Quantum Max Cut on a graph with 7 vertices and 15 edges

On 7 qubits, hᵢⱼ = (1 − SWAPᵢⱼ)/2 projects on a singlet. Bound the top eigenvalue λ of Σ hᵢⱼ over the 15 edges 1–2, 1–4, 2–3, 2–4, 2–5, 2–7, 3–4, 3–5, 3–6, 4–5, 4–6, 4–7, 5–6, 5–7, 6–7.

Bounds are rounded outwards (lower ones down, upper ones up). Percentages come from the printed bounds, and the share of λ that the matching achieves is rounded down.

Any state's score bounds λ from below. A maximum cut, {1,3,5,7} | {2,4,6}, misses 2–4, 3–5, 4–6, 5–7, and scores 11/2 as a product state. Singlets on the matching 2–7, 3–6, 4–5 leave 1/4 on the other edges, and score 3 + 12/4 = 6.

From above, a star of d edges has Σh ≤ (d+1)/2, so the positive parts of 2⟨h⟩ − 1 form a fractional matching. Its dual, yᵢ + yⱼ ≥ 1 with y = 1/2 on every vertex, gives λ ≤ (15 + 3.5)/2 = 9.25.

Squares of Hermitian operators are nonnegative, and expand by h² = h and {hᵢⱼ, hᵢₖ} = (hᵢⱼ + hᵢₖ − hⱼₖ)/2. Images are under (3 7).
  (5 − 2(h₁₂ + h₂₃ + h₂₄ + h₂₅ + h₂₇))² = 25 − 8(h₁₂ + h₂₃ + h₂₄ + h₂₅ + h₂₇) − 2(h₁₃ + h₁₄ + h₁₅ + h₁₇ + h₃₄ + h₃₅ + h₃₇ + h₄₅ + h₄₇ + h₅₇), weight 20
  (6 − 3(h₂₃ + h₃₅ + h₃₆) − 2h₃₄)² = 36 − 15(h₂₃ + h₃₅ + h₃₆) − 11h₃₄ − 3(h₂₄ + h₄₅ + h₄₆) − 4.5(h₂₅ + h₂₆ + h₅₆), weight 8, 2 images
  (5 − 2(h₁₄ + h₃₄ + h₄₅ + h₄₆ + h₄₇))² = 25 − 8(h₁₄ + h₃₄ + h₄₅ + h₄₆ + h₄₇) − 2(h₁₃ + h₁₅ + h₁₆ + h₁₇ + h₃₅ + h₃₆ + h₃₇ + h₅₆ + h₅₇ + h₆₇), weight 15
  (6 − 3(h₂₅ + h₃₅ + h₅₆ + h₅₇) − 2h₄₅)² = 36 − 10.5(h₂₅ + h₃₅ + h₅₆ + h₅₇) − 8h₄₅ − 4.5(h₂₃ + h₂₆ + h₂₇ + h₃₆ + h₃₇ + h₆₇) − 3(h₂₄ + h₃₄ + h₄₆ + h₄₇), weight 8
  (2 − (h₃₆ + h₄₆ + h₅₆ + h₆₇))² = 4 − 1.5(h₃₆ + h₄₆ + h₅₆ + h₆₇) − 0.5(h₃₄ + h₃₅ + h₃₇ + h₄₅ + h₄₇ + h₅₇), weight 87
  (3 − 2(h₁₂ + h₁₄ + h₂₄))² = 9 − 6(h₁₂ + h₁₄ + h₂₄), weight 26
The weighted sum is ≥ 0, with constant 20×25 + 2×8×36 + 15×25 + 8×36 + 87×4 + 26×9 = 2321. Dropping non-edges, each coefficient of −h should reach 316:
  1–2: 20×8 + 26×6 = 316
  1–4: 20×2 + 15×8 + 26×6 = 316
  2–3, 2–7: 20×8 + 8×15 + 8×4.5 = 316
  2–4: 20×8 + 3×8×3 + 26×6 = 388
  2–5: 20×8 + 2×8×4.5 + 8×10.5 = 316
  3–4, 4–7: 20×2 + 8×11 + 15×8 + 8×3 + 87×0.5 = 315.5, short by 0.5 each
  3–5, 5–7: 20×2 + 8×15 + 15×2 + 8×10.5 + 87×0.5 = 317.5
  3–6, 6–7: 8×15 + 15×2 + 8×4.5 + 87×1.5 = 316.5
  4–5: 20×2 + 2×8×3 + 15×8 + 8×8 + 87×0.5 = 315.5, short by 0.5
  4–6: 3×8×3 + 15×8 + 87×1.5 = 322.5
  5–6: 2×8×4.5 + 15×2 + 8×10.5 + 87×1.5 = 316.5
Since h ≤ 1, λ ≤ (2321 + 1.5)/316 < 7.3497.

Diagonalization certifies 6.97299 ≤ λ ≤ 6.97300. Measured from the lower end, the stars are 33% off and these squares 5.4%. At level k of a hierarchy, a semidefinite program finds the best sum of squares of degree-k polynomials in Paulis or swaps:
  Pauli level 1 (16 moments): λ ≤ 9.0001, 29% off
  swap level 1 (81 moments): λ ≤ 7.0275, 0.78% off
  Pauli level 2 (81 moments): λ ≤ 6.9922, 0.28% off
  swap level 2 (141 moments, 0.8 s): λ ≤ 6.97300, <0.001% off

Uncertified ⟨h⟩ at swap level 1 (in brackets, the top eigenstate), for one edge of each symmetry class: 0.66 (0.62) on 1–2, 0.73 (0.69) on 1–4, 0.60 (0.62) on 2–3, 0.02 (0.002) on 2–4, 0.46 (0.62) on 2–5, 0.46 (0.59) on 3–4, 0.24 (0.00) on 3–5, 0.70 (0.66) on 3–6, 0.60 (0.59) on 4–5, 0.12 (0.03) on 4–6, 0.42 (0.66) on 5–6. The relaxation puts 7.687 on the 21 pairs within {1…7}, where a total spin ≥ 1/2 allows (7 − 1)(7 + 3)/8 = 7.5. That constraint alone gives 6.97300, closing over 99% of the gap.

Total spin 7/2 scores 0. For each lower total spin S, the top eigenvalue, and its bound from swap level 1 with ⟨hS²⟩ = S(S+1)⟨h⟩ imposed:
  S = 5/2, irrep [6,1], dimension 7 − 1 = 6: 3.5; bound 3.501
  S = 3/2, irrep [5,2], dimension 21 − 7 = 14: x/2 ≈ 5.757, where x³ − 28x² + 256x − 762 = 0; bound 5.758
  S = 1/2, irrep [4,3], dimension 35 − 21 = 14: x/2 ≈ 6.973, where x³ − 33x² + 355x − 1245 = 0; bound 6.973
Only S = 1/2 has a bound reaching λ.

By the printed squares alone, the matching achieves 6/7.3497 ≥ 81.6% of λ.